Weighted clusters for the spin-1/2 Heisenberg model on the stacked Lieb lattice, J = (0.4, 1, 1)

Spins 1/2 sit on the infinite stacked Lieb lattice (identical layers directly above each other). Its 3D cell has three sites (A, B1, B2), and B1(0,1,0) is B1 shifted by (0,1,0) cells. Each cell's seven bonds form three symmetry classes:
class 1, J₁ = 0.4: A–B1, A–B1(0,1,0), A–B2, A–B2(1,0,0) (in a layer, making sheets)
class 2, J₂ = 1: A–A(0,0,1) (between layers, making chains)
class 3, J₃ = 1: B1–B1(0,0,1), B2–B2(0,0,1) (between layers, making chains)
H = Σ J Sᵢ·Sⱼ counts each bond once, with ħ = 1. Bound the ground-state energy per site, e.

Bounds are rounded outwards (lower ones down, upper ones up). Unless stated otherwise, gaps and percentages come from the printed numbers.

Let c₁, c₂, c₃ be the means of ⟨S·S⟩ over each class. Then e = (8/15)c₁ + (1/3)c₂ + (2/3)c₃. Adding angular momenta shows c₁ + 2c₂ ≥ −5/4 on a three-arm star (A, B1, A(0,0,1), A(0,0,−1)), c₁ + 2c₃ ≥ −5/4 on a three-arm star (B1, A, B1(0,0,1), B1(0,0,−1)) and 2c₁ + 2c₂ ≥ −3/2 on a four-arm star (A, B1, B2, A(0,0,1), A(0,0,−1)). Multiplying by 2/15, 1/3 and 1/30 and summing gives e ≥ −0.6334.

Any state bounds e from above. These repeat a unit along the given cell vectors, perhaps with commuting or disjoint gates on top, so that interval arithmetic can evaluate them on the infinite lattice.
optimized unit | repeated by | e ≤
six unentangled spins | (1,0,0) (0,1,0) (0,0,2) | −0.3833
six spins with 14 commuting gates exp(−iθSᶻSᶻ), one a bond, in local axes | (1,0,0) (0,1,0) (0,0,2) | −0.5012
one 12-site cluster | (1,1,0) (1,0,−2) (1,−1,0) | −0.4800
one 12-site cluster joined by three 4-site gates | (1,1,0) (1,0,−2) (1,−1,0) | −0.5106

For Anderson's cluster bound, spread one cell's total couplings, 1.6 for c₁, 1 for c₂ and 2 for c₃, over the matching terms in a cluster, to make an operator W. Averaged over its symmetry copies, ⟨W⟩ = 3e in the ground state, so e ≥ λ/3 for its lowest eigenvalue λ. The weights can be tuned, and other terms added with weights that cancel over equivalent places, since neither changes that average. These are six of 48 clusters tried with tuned weights, each the best trade-off of bound and simplicity in its size range, except IV, picked as a weaker contrast:
I, B1 with three of its four neighbours and two further sites: B1, A(0,−1,0), B1(0,0,1), B1(0,0,−1), A(0,−1,1), A(0,−1,−1)
II, B1 with its four neighbours and three further sites: B1, A(0,−1,0), A, B1(0,0,1), B1(0,0,−1), A(0,−1,1), A(0,−1,−1), B1(0,−1,0)
III, B1 with its four neighbours and six further sites: B1, A, A(0,−1,0), B1(0,0,1), B1(0,0,−1), B1(0,0,2), B1(0,0,−2), A(0,0,1), A(0,0,−1), A(0,−1,1), A(0,−1,−1)
IV, a class-2 bond with its ten neighbours: A, A(0,0,1), A(0,0,−1), A(0,0,2), B1, B2, B1(0,1,0), B1(0,0,1), B2(1,0,0), B2(0,0,1), B1(0,1,1), B2(1,0,1)
V, B1 with its four neighbours and eight further sites: B1, A, A(0,−1,0), B1(0,0,1), B1(0,0,−1), B1(0,1,0), B1(0,−1,0), B1(0,0,2), B1(0,0,−2), A(0,0,1), A(0,0,−1), A(0,−1,1), A(0,−1,−1)
VI, B1 with its four neighbours and ten further sites: B1, A, A(0,−1,0), B1(0,0,1), B1(0,0,−1), B1(0,1,0), B1(0,−1,0), B1(0,0,2), B1(0,0,−2), B1(0,0,3), B1(0,0,−3), A(0,0,1), A(0,0,−1), A(0,−1,1), A(0,−1,−1)

The table has certified lower bounds on e, with the number of free weights in brackets. The gap is from a row's best bound to the best trial state's energy, relative to that energy's magnitude, 0.5106.
cluster | sites | bonds by class | equal weights | tuned weights | added pair terms | added four-site terms | gap | seconds
I | 6 | 3+2+2 | −0.6794 | −0.6392 (1) | −0.6392 (2) | none free | 25% | <0.1
II | 8 | 5+2+2 | −0.6271 | −0.5932 (3) | −0.5916 (6) | −0.5916 (12) | 16% | 0.1
III | 11 | 6+4+4 | −0.5798 | −0.5690 (2) | −0.5633 (7) | −0.5630 (55) | 10% | 0.8
IV | 12 | 8+3+4 | −0.7152 | −0.7070 (1) | −0.7051 (2) | −0.7051 (9) | 38% | 0.5
V | 13 | 8+4+4 | −0.5778 | −0.5621 (3) | −0.5537 (9) | −0.5532 (60) | 8.3% | 10
VI | 15 | 8+4+6 | −0.6018 | −0.5605 (4) | −0.5529 (15) | not run | 8.3% | 10
On VI, tuned weights close 45% of the gap from −0.6018 and added pair terms 8.3%. The 11 sites of III beat the 12 of IV by 0.1421.

Number the sites of V from 1 to 13. Each row's terms share its weight evenly.
for | terms | equal weight | mean in a ground state of that W | tuned weight
c₁ | 1–2, 1–3 | 0.4 | −0.242 | 0.83
c₁ | 2–6, 3–7 | 0.4 | −0.361 | 0.25
c₁ | 4–10, 4–12, 5–11, 5–13 | 0.8 | −0.230 | 0.52
c₂ | 2–10, 2–11, 3–12, 3–13 | 1 | −0.413 | 1
c₃ | 1–4, 1–5 | 1 | −0.352 | 1.45
c₃ | 4–8, 5–9 | 1 | −0.542 | 0.55
Equal weights let c₃ be −0.542 on 4–8 but −0.352 on the equivalent 1–4. Tuning gives these two terms the weights 0.28 and 0.73, and both means become −0.419 in a mixture of the tuned W's lowest states. For total Sᶻ = 1/2, 3/2, 5/2, 7/2, 9/2, W's lowest levels are −1.6863, −1.6863, −1.6863, −1.3265, −0.8849, and no other sector goes below the least of them. With these rounded weights, interval Cholesky factorization proves W ≥ −1.6863, so e ≥ −0.5621.

That optimum still tells apart operators that the lattice makes equivalent. Added terms equalize the sets (a) and (b) in turn, each the best of up to four tried, using four of the six further free weights.
set | added terms | mean just before its turn | weight
(a) | S·S on 1–10, 1–11, 1–12, 1–13 | 0.192 | −0.022
(a) | S·S on 2–4, 2–5, 3–4, 3–5 | 0.187 | −0.639
(a) | S·S on 6–10, 6–11, 7–12, 7–13 | 0.229 | 0.198
(a) | S·S on 8–10, 8–12, 9–11, 9–13 | 0.219 | 0.463
(b) | S·S on 2–3 | 0.161 | −0.147
(b) | S·S on 10–12, 11–13 | 0.207 | 0.147
The six earlier weights are now 0.539, 0.352, 0.709, 1, 1.309, 0.691. With this rounding, W ≥ −1.6611, so e ≥ −0.5537, a gain of 0.0084. With unrounded weights, the two steps bring 80% and 20% of the gain.

The best lower bound is the table's entry for VI with added pair terms, whose certificate isn't printed. So −0.5529 ≤ e ≤ −0.5106, which is 0.1273 to 0.1696 below the unentangled state's −0.3833. Quantum Monte Carlo on 1080 sites at temperature 1/40 gives an uncertified −0.5198 ± 0.0001, 78% of the way from the lower bound to the upper.
uncertified mean | optimum of cluster VI | best trial state | difference × coefficient in e
c₁ | −0.2631 | −0.2101 | 0.0283
c₂ | −0.4158 | −0.3811 | 0.0116
c₃ | −0.4108 | −0.4073 | 0.0023
The last column adds up to 0.0422, which differs from cluster VI's gap of 0.0423 owing to rounding.

Retuning cluster V, without added terms, at other values of J₁ gives these bounds, beside its uncertified means:
J₁ | e ≥ | c₁ | c₂ | c₃
−0.2 | −0.5031 | 0.14 | −0.49 | −0.46
0 | −0.4781 | 0.00 | −0.50 | −0.47
0.2 | −0.5051 | −0.16 | −0.48 | −0.45
0.6 | −0.6400 | −0.32 | −0.39 | −0.38
0.8 | −0.7316 | −0.36 | −0.34 | −0.34
1.2 | −0.9385 | −0.41 | −0.28 | −0.29
Used as a trial state at another J₁, the original ground state has energy e + ((4/3)c₁)(J₁ − 0.4), which can't be below that row's bound. Since e ≤ −0.5106, J₁ = 1.2 gives c₁ ≥ (−0.9385 + 0.5106)/(16/15) ≥ −0.402 and J₁ = 0 gives c₁ ≤ (−0.4781 + 0.5106)/(−8/15) ≤ −0.060.